Intermediate Hamiltonians for a double Gaussian well

In the continuum in three dimensions, H = −∇² + V(r) (ħ = 1, mass ½), with V(r) = −15e^(−r²) − 30e^(−4r²). Bound the lowest level E with ℓ = 0 and with ℓ = 1, by splitting off a solvable Coulomb Hamiltonian H₀ and projecting the rest on N functions. Errors, in brackets, are relative to the binding energy.

Bounds are rounded outwards (lower ones down, upper ones up), and the Sturmians' κ and Z in the safe direction. Errors come from the printed numbers.

Write H = H₀ + W with W > 0. By Cauchy–Schwarz, W ≥ Σ|i⟩(B⁻¹)ᵢⱼ⟨j| for any N functions, where Bᵢⱼ = ⟨i|1/W|j⟩. Bazley takes H₀'s lowest eigenstates, so the levels are bounded below by those of an N×N matrix, but capped at the first level of H₀ that is left out. Ritz's upper bound uses ⟨i|W|j⟩ in place of B⁻¹. Integrals and eigenvalues are enclosed in interval arithmetic, and errors are measured from the middle of a validated node count's interval. The tables give that matrix's lowest eigenvalue, the cap, and the resulting bounds.

For ℓ = 0, −17.247961 < E < −17.247960, and the next level is between −0.9336 and −0.9335. The base potential −12/r leaves W = 12/r − 15e^(−r²) − 30e^(−4r²). H₀'s levels begin −36, −9 and −4, and its first two reduced radial functions are r e^(−6r) and (1 − 3r)r e^(−3r). In the first, ⟨1/W⟩ ≈ 0.195243, whose inverse 5.12182 replaces ⟨W⟩ ≈ 35.3294. For N = 2, with normalized functions, B ≈ [[0.1952433, −0.07801200], [−0.07801200, 0.2143447]] and B⁻¹ ≈ [[5.99339, 2.18133], [2.18133, 5.45929]].
N | matrix's lowest | cap | lower | Ritz | lower, next level
1 | −30.88 | −9 | −30.9 (79%) | −0.6 (97%) | −9.00 (864%)
2 | −30.19 | −4 | −30.2 (75%) | −11.0 (36%) | −4.00 (328%)
3 | −29.99 | −9/4 | −30.0 (74%) | −11.8 (32%) | −3.37 (261%)
4 | −29.91 | −1.44 | −30.0 (74%) | −12.0 (30%) | −3.37 (261%)
6 | −29.84 | −36/49 | −29.9 (73%) | −12.2 (29%) | −3.37 (261%)

The deeper base −57/r, tuned for N = 6, has the levels −812.25, −3249/16 and −90.25. In its lowest state, ⟨1/W⟩ ≈ 0.000976708, whose inverse 1023.85 replaces ⟨W⟩ ≈ 1579.99. For N = 2, with normalized functions, B ≈ [[0.000976708, −0.000396612], [−0.000396612, 0.00437211]] and B⁻¹ ≈ [[1063.00, 96.4295], [96.4295, 237.470]].
N | matrix's lowest | cap | lower | Ritz | lower, next level
1 | 211.6 | −3249/16 | −204 (1080%) | 768 (4550%) | −204 (21800%)
2 | −2.33 | −90.25 | −90.3 (424%) | 11.4 (166%) | −90.3 (9570%)
3 | −17.3005 | −3249/64 | −50.8 (195%) | −16.43 (4.7%) | −50.8 (5340%)
4 | −17.570 | −32.49 | −32.5 (88%) | −17.04 (1.2%) | −32.5 (3380%)
6 | −17.570 | −3249/196 | −17.57 (1.9%) | −17.04 (1.2%) | −16.6 (1680%)
The cap sets the lower bound on E at N = 1, 2, 3 and 4.

Bound Coulomb states are not complete, but the Sturmians Sₙ, which are r e^(−κr) times Laguerre polynomials orthonormal in the weight 1/r, are. With a base −Z/r, they make H₀ + κ² diagonal, with entries 2κ(n + 1) − Z for n = 0, 1, …. Projecting W on Sₙ/r then proves E ≥ −κ² if that diagonal plus B⁻¹ is positive, and no omitted entry is negative. Any Z ≥ 12 keeps W positive, and Z is taken about as large as the omitted entries allow. The Ritz column uses its own κ, at which −κ² is its result. For N = 1, κ = 4.226 and Z = 16.8 give the entries −8.348 and 0.104, and B⁻¹ ≈ 8.34954 lifts the first to 0.0015. For N = 2, κ = 4.1622 and Z = 24 give the entries −15.6756, −7.3512 and 0.9732. Then B ≈ [[0.062732556, −0.0087895535], [−0.0087895535, 0.063139399]], and the sum [[0.582190, 2.26323], [2.26323, 8.80183]] has determinant 0.0021.
N | κ | Z | lower | Sturmian Ritz | time
1 | 4.226 | 16.8 | −17.86 (3.5%) | −14.8 (14%) | 80 ms
2 | 4.1622 | 24 | −17.324 (0.44%) | −16.64 (3.5%) | 0.2 s
3 | 4.1551 | 33 | −17.265 (0.099%) | −17.211 (0.21%) | 0.4 s
4 | 4.15371 | 41 | −17.2534 (0.032%) | −17.217 (0.18%) | 0.4 s
6 | 4.153092 | 58 | −17.24818 (0.0013%) | −17.2444 (0.021%) | 1.0 s
From below, two Sturmians beat the best result with six bound states.

For ℓ = 1, −4.55514 < E < −4.55513. With the base −12/r, H₀'s levels begin −9, −4 and −9/4, and its first two reduced radial functions are r²e^(−3r) and (1 − r)r²e^(−2r). In the first, ⟨1/W⟩ ≈ 0.3142158, whose inverse 3.18253 replaces ⟨W⟩ ≈ 4.69684. For N = 2, with normalized functions, B ≈ [[0.314216, 0.0693714], [0.0693714, 0.229108]] and B⁻¹ ≈ [[3.41051, −1.03267], [−1.03267, 4.67743]].
N | matrix's lowest | cap | lower | Ritz
1 | −5.817 | −4 | −5.82 (28%) | −4.30 (5.6%)
2 | −5.755 | −9/4 | −5.76 (26%) | −4.35 (4.5%)
3 | −5.7204 | −1.44 | −5.73 (26%) | −4.37 (4.1%)
4 | −5.702 | −1 | −5.71 (25%) | −4.38 (3.8%)
6 | −5.684 | −9/16 | −5.69 (25%) | −4.38 (3.8%)

The deeper base −34/r, tuned for N = 6, has the levels −72.25, −289/9 and −289/16. In its lowest state, ⟨1/W⟩ ≈ 0.0122980, whose inverse 81.3140 replaces ⟨W⟩ ≈ 109.939. For N = 2, with normalized functions, B ≈ [[0.0122980, −0.00446569], [−0.00446569, 0.0281272]] and B⁻¹ ≈ [[86.2888, 13.6999], [13.6999, 37.7279]].
N | matrix's lowest | cap | lower | Ritz
1 | 9.06 | −289/9 | −32.2 (607%) | 37.7 (928%)
2 | −4.5047 | −289/16 | −18.1 (297%) | −4.33 (4.9%)
3 | −4.5978 | −11.56 | −11.56 (154%) | −4.478 (1.7%)
4 | −4.5985 | −289/36 | −8.03 (76%) | −4.484 (1.6%)
6 | −4.5985 | −289/64 | −4.599 (0.96%) | −4.487 (1.5%)
The cap sets the lower bound on E at N = 1, 2, 3 and 4.

With Sturmians, the entries are 2κ(n + 2) − Z. For N = 1, κ = 2.28 and Z = 13.6 give the entries −4.48 and 0.08, and B⁻¹ ≈ 4.48477 lifts the first to 0.0048. For N = 2, κ = 2.186 and Z = 17.4 give the entries −8.656, −4.284 and 0.088. Then B ≈ [[0.1090873, 0.03002534], [0.03002534, 0.09310519]], and the sum [[1.40391, −3.24420], [−3.24420, 7.50276]] has determinant 0.0084.
N | κ | Z | lower | Sturmian Ritz | time
1 | 2.28 | 13.6 | −5.20 (14%) | none found | 50 ms
2 | 2.186 | 17.4 | −4.78 (4.9%) | −4.00 (12%) | 0.2 s
3 | 2.16 | 21.5 | −4.67 (2.5%) | −4.41 (3.2%) | 0.4 s
4 | 2.148 | 25 | −4.614 (1.3%) | −4.41 (3.2%) | 0.6 s
6 | 2.136 | 34 | −4.5625 (0.16%) | −4.494 (1.3%) | 0.8 s
From below, six Sturmians beat the best result with six bound states.